15 bosons on Haldane's sphere at 2l = 7 with Coulomb repulsion

N = 15 bosons share the 8 orbitals of one Landau level on a sphere, a finite shell with l = 7/2. That is one flux quantum below the value 2l = (2/3) N − 2 of the Read–Rezayi ν = 3/2 state. With n_m the number of pairs of angular momentum 2l − m (m even), and Haldane's pseudopotentials V_m as coefficients,
H = 1.0012 n₀ + 0.4028 n₂ + 0.3187 n₄ + 0.29 n₆.
These are the rounded values for 1/r (in units of e²/εℓ) in the n = 0 Landau level, with r the chord in magnetic lengths ℓ and radius √(7/2). There is no neutralizing background. Bound the ground-state energy E.

Bounds are rounded outwards (lower ones down, upper ones up), and the certificate's constant down. Gaps come from the printed numbers, and the shares of the excess are rounded to sum to 100%.

The 4 numbers n_m ≥ 0 sum to 105. Spread evenly over the pair states they give 65.77, the mean energy of all 170,544 states. The occupations 40008003 of the L_z orbitals give E ≤ 55.86. An unrestricted condensate (30 ms) gives E ≤ 57.51. The best vector in 4,672 occupation states (0.1 s) gives E ≤ 53.27. Gaps to the best upper bound are given as shares of the 12.50 gained below that mean.

Minimizing ⟨H⟩ over mean n_m, under conditions that every state obeys, bounds E from below. The rank-k density multipole has the square G_k = 15 + 2 Σ R_k(m) n_m ≥ 0, where the 6j symbol in R_k(m) = 8(−1)^m{7/2 7/2 7−m; 7/2 7/2 k} makes it a polynomial in x = (7 − m)(8 − m)/31.5 − 1: R₁ = x, R₂ = (63 x² + 2 x − 21)/40.
With G₁ alone, the minimum 41.92 has n₂ = 805/8 and n₄ = 4.375, where R₁ ≈ −0.048, −0.619 and G₁ = 0. Dually, with rounded multipliers, every V_m ≥ 0.4098 + 0.1472 R₁, and Σ R_k n_m ≥ −7.5, so E ≥ 105·0.4098 − 7.5·0.1472 ≥ 41.92.
With G₁ and G₂ alone, the minimum 51.66 has n₀ ≈ 19.63, n₂ ≈ 64.33 and n₆ = 505/24, where R₂ ≈ 0.467, −0.524, 0.810 and G₁ = G₂ = 0. Dually, again with rounded multipliers, every V_m ≥ 0.5406 + 0.4592 R₁ + 0.2215 R₂, so E ≥ 105·0.5406 − 7.5·0.6807 ≥ 51.65.
With G₁, …, G₃ alone, the minimum 51.81 has n₀ ≈ 20.00, n₂ ≈ 62.58, n₄ ≈ 2.88 and n₆ = 625/32, where R₃ ≈ 0.212, −0.013, 0.403, −0.619 and G₁ = G₂ = G₃ = 0.
Each row gives the bound, and the multipole that its minimum violates most, both from unrounded n_m.
conditions | E ≥ | gap | worst multipole | time
G_k, k ≤ 1 | 41.92 | 91% | G₂ = −90 | <1 ms
G_k, k ≤ 2 | 51.66 | 13% | G₃ = −4.4 | <1 ms
G_k, k ≤ 3 | 51.81 | 12% | all ≥ 0 | <1 ms
Onsager's choice, subtracting the potential's own multipole expansion, gives 49.92 (gap 27%).

A rounded certificate for the full linear program subtracts
0.214 G₁ + 0.116 G₂ + 0.034 G₃
from H, leaving the constant −5.46000 and pair energies ≥ 0.54511. So E ≥ 105·0.54511 − 5.46000 ≥ 51.77. The best trial state's excess of 1.50 over that sits, by unrounded values, in G₃ (46%), G₂ (43%) and G₁ (8%), with the other 3% in smaller terms. The unrounded certificate, which isn't printed, proves the stronger 51.81.

In all, 51.81 ≤ E ≤ 53.27, with the lower bound from the unrounded certificate.

The mean n_m at each optimum, and the structure factor from all the unrounded n_m (uncertified):
m | x | spread evenly | linear program | best trial
0 | 0.78 | 43.75 | 20.00 | 23.19
2 | −0.05 | 32.08 | 62.58 | 51.82
4 | −0.62 | 20.42 | 2.88 | 16.66
6 | −0.94 | 8.75 | 19.53 | 13.33
G_k/15 for k = 1, …, 7, linear program: 0, 0, 0, 5.69, 3.94, 1.37, 3.24.
Best trial: 0.04, 0.37, 1.36, 3.98, 3.44, 2.41, 2.97.

Adding ⟨H⟩ ≤ 53.27 and extremizing each quantity proves that every ground state has 20.00 ≤ ⟨n₀⟩ ≤ 23.61, 45.59 ≤ ⟨n₂⟩ ≤ 63.23, 35.41 ≤ ⟨G₄⟩ ≤ 87.54 and G₁ ≤ 6.79. As L(L + 1) = 15.75 G₁, its angular momentum is L ≤ 19/2, out of a possible 105/2.